Two-dimensional H₂⁺ at a bond length of 1 in an elliptical cavity, odd in z: finding a lower bound with a short, complete proof

An electron moves in the xz plane around two fixed nuclei on the z axis: A, of charge 1, at z = −0.5, and B, of charge 1, at z = 0.5. Its distances are a from A and b from B. A hard wall confines it to a + b ≤ 3. E is the lowest level that is odd in z. In atomic units, without the constant Coulomb energy between A and B,
  H = −∇²/2 + V, with V = −1/a − 1/b.
A large variational calculation gives E ≈ −1.60192 (computed). The task is to prove a lower bound without a basis set.

Use the elliptic coordinates λ = a + b and μ = a − b, and let p = λ² − μ², so that 1 ≤ λ ≤ 3, −1 ≤ μ ≤ 1 and V = −4λ/p. The lowest state is unique and has no nodes beyond those that its symmetry forces, so it is χ times a function of λ and μ that is even in μ, where χ = z. As ∇²χ = 0, ∇²(χf) = χΔf, where Δf = ∇²f + 2∇χ·∇f/χ. Then
  |∇λ|² = 4(λ² − 1)/p, |∇μ|² = 4(1 − μ²)/p, ∇λ·∇μ = 0, Δλ = 12λ/p − 8/(λp), Δμ = 8/(μp) − 12μ/p.

The local energy of φ = χ exp(−S) is
  W = Hφ/φ = V + ΔS/2 − |∇S|²/2.
For any state ψ of this form, integration by parts gives ⟨ψ|H − W|ψ⟩ = ∫|∇ψ − ψ∇φ/φ|²/2 ≥ 0, so E ≥ inf W (Barta's inequality). Here S must be finite inside the region. It may have cusps, but no kink across a line, which would add a delta function to W. To be checked by hand, the proof must be short, so allow at most 30 terms in the numerator of W minus a constant, as one fraction in λ and μ. Limits are for ε → 0⁺. Proved bounds are rounded outwards.

A beam search adds simple terms to S one at a time, within that limit, with constants sized from the variational calculation. At each step it keeps up to three forms of S, judged by their gap to the computed E and the length of the numerator, and in all it tries about 150. The steps below retrace the start of the winning form, and show in hindsight that all but the last fall short of the final bound. Each new term is compared with others that are picked afterwards, from those that do clearly worse, or from the best few of those that are too long for the search.

Start with S = αλ + β ln(3 − λ), for which
  W = −4α/(λp) + 2(3α − 2)λ/p + 4β/(λp(3 − λ)) − 6βλ/(p(3 − λ)) − 2β(λ² − 1)/(p(3 − λ)²) − 2(α − β/(3 − λ))²(λ² − 1)/p.
A search over simple configurations finds a few that bound inf W from above.
  At λ = 1 + ε, μ = 1 (at B), εW tends to C₁ = α − β/2 − 2, which must not be negative.
  At λ = 2.5, μ = 1 (on the axis, 0.75 from B), W is W₁ = −2α² + 8αβ − 8β² + 268α/105 − 1376β/105 − 40/21.
So inf W ≤ W₁ + 16C₁/3 = −2α² + 8αβ − 8β² + 276α/35 − 552β/35 − 88/7 = −5878/1225 − 2(35α − 70β − 69)²/1225. Whatever the coefficients, that is at most −4.7.

Some candidates for a term γf, with all the coefficients optimized (computed):
  f | terms in the numerator | best γ | inf W
  μ²/(1 + μ²) | 33 | −0.30 | −3.9
  ln(λ) | 10 | 1.0 | −2.5
  μ²/λ | 16 | −0.15 | −2.7
Another candidate within the limit, ln(3 + λ + μ) + ln(3 + λ − μ), does better at this step. But the winning form has f = ln(λ), for which Δf = 4(2 − 1/λ²)/p, so that S = αλ + β ln(3 − λ) + γ ln(λ) and
  W = −2γ(λ² − 1)/(λ²p) − 4γ/(λ²p) − 4α/(λp) + 6γ/p + 2(3α − 2)λ/p + 4β/(λp(3 − λ)) − 6βλ/(p(3 − λ)) − 2β(λ² − 1)/(p(3 − λ)²) − 2(γ/λ + α − β/(3 − λ))²(λ² − 1)/p.
A search over simple configurations finds a few that bound inf W from above.
  At λ = 3 − ε, μ = 0 (at the wall, in the midplane), ε²W tends to C₁ = −16β²/9 − 16β/9, which must not be negative.
  At λ = 1, μ = 1 − ε (at B), εW tends to C₂ = α − β/2 + γ − 2, which must not be negative.
  At λ = 1.5, μ = 1 (on the axis, 0.25 from B), W is W₁ = −2α² + 8αβ/3 − 8αγ/3 − 8β²/9 + 16βγ/9 − 8γ²/9 + 76α/15 − 64β/15 + 112γ/45 − 24/5.
So inf W ≤ W₁ + C₁/4 + 8C₂/3 = −2α² + 8αβ/3 − 8αγ/3 − 4β²/3 + 16βγ/9 − 8γ²/9 + 116α/15 − 272β/45 + 232γ/45 − 152/15 = −166/75 − 2(15α − 10β + 10γ − 29)²/225 − 4(β + 1)²/9. Whatever the coefficients, that is at most −2.21.

Some candidates for a term δf, with all the coefficients optimized (computed):
  f | terms in the numerator | best δ | inf W
  1/(3 + μ) + 1/(3 − μ) | 38 | −1.1 | −1.69
  μ² | 13 | −0.10 | −1.64
  λμ² | 18 | −0.088 | −1.94
The winning form has f = μ², for which Δf = 8(3 − 4μ²)/p, so that S = αλ + β ln(3 − λ) + γ ln(λ) + δμ².
The winning form has two more terms, λ³ and μ⁴, which raise inf W to about −1.6060 (computed). But no short proof is found beyond this step, so stop here.
This step's optimum has α ≈ 0.427, β ≈ −0.863, γ ≈ 0.947 and δ ≈ −0.100. To leave room to round the coefficients, aim for E ≥ −1.65.

Round the coefficients to fractions one at a time, optimizing the rest again. Repeat with larger denominators, and keep the shortest proof found. With S = 0.42λ − 0.87 ln(3 − λ) + 0.95 ln(λ) − 0.1μ²,
  p(V + 1.65) = 1.65λ² − 4λ − 1.65μ²
  pΔS/2 = −1.9/λ² − 1.68/λ + 3.8 + 2.52λ − 3.48/(λ(3 − λ)) + 5.22λ/(3 − λ) − 1.74/(3 − λ)² + 1.74λ²/(3 − λ)² + 1.6μ² − 1.2
  p|∇S|²/2 = 2(0.95/λ + 0.42 + 0.87/(3 − λ))²(λ² − 1) + 0.08μ²(1 − μ²)
The variables separate, as p(W + 1.65) = F + G with
  F = −1.9/λ² − 1.68/λ + 3.8 − 1.48λ + 1.65λ² − 3.48/(λ(3 − λ)) + 5.22λ/(3 − λ) − 1.74/(3 − λ)² + 1.74λ²/(3 − λ)² − 2(0.95/λ + 0.42 + 0.87/(3 − λ))²(λ² − 1)
  G = −1.2 − 0.13μ² + 0.08μ⁴
Numerically, F is lowest near λ = 1.12, at 1.2553, and G near μ = 0.90, at −1.2528. As p > 0, it is enough to prove F ≥ 1.254 and G ≥ −1.254.
Clearing the denominators of F,
  N = 5000λ²(3 − λ)²(F − 1.254) = −4275 − 3540λ + 72929λ² − 150252λ³ + 125760λ⁴ − 46988λ⁵ + 6486λ⁶
Put λ = 1 + 2v, with 0 ≤ v ≤ 1. Then
  N = 120 − 2844v + 16572v² + 101024v³ − 190240v⁴ − 258304v⁵ + 415104v⁶
    Its terms come closest to cancelling near v = 0.67, so try simple squares, including some that are small there, and choose among them by linear programming:
    = 2v³(2 − 3v)²(9607 + 23050v) + (179 + 564v)(2 − 27v + 36v²)²/6 + 2/3 + 2v + 1359v²/2 + 102v³ + 146v⁵ + 204v⁶
Clearing the denominators of G,
  M = 500(1.254 + G) = 27 − 65μ² + 40μ⁴
Using the symmetry, put μ = 1 − v, with 0 ≤ v ≤ 1. Then
  M = 2 − 30v + 175v² − 160v³ + 40v⁴ = 2(1 − 7v)²(1 − v) + 31v²(1 − v)² + 18v² + 9v⁴
In the final forms, every term is a product of squares and of factors that are nonnegative in the allowed ranges, so W ≥ −1.65 everywhere, and E ≥ −1.65.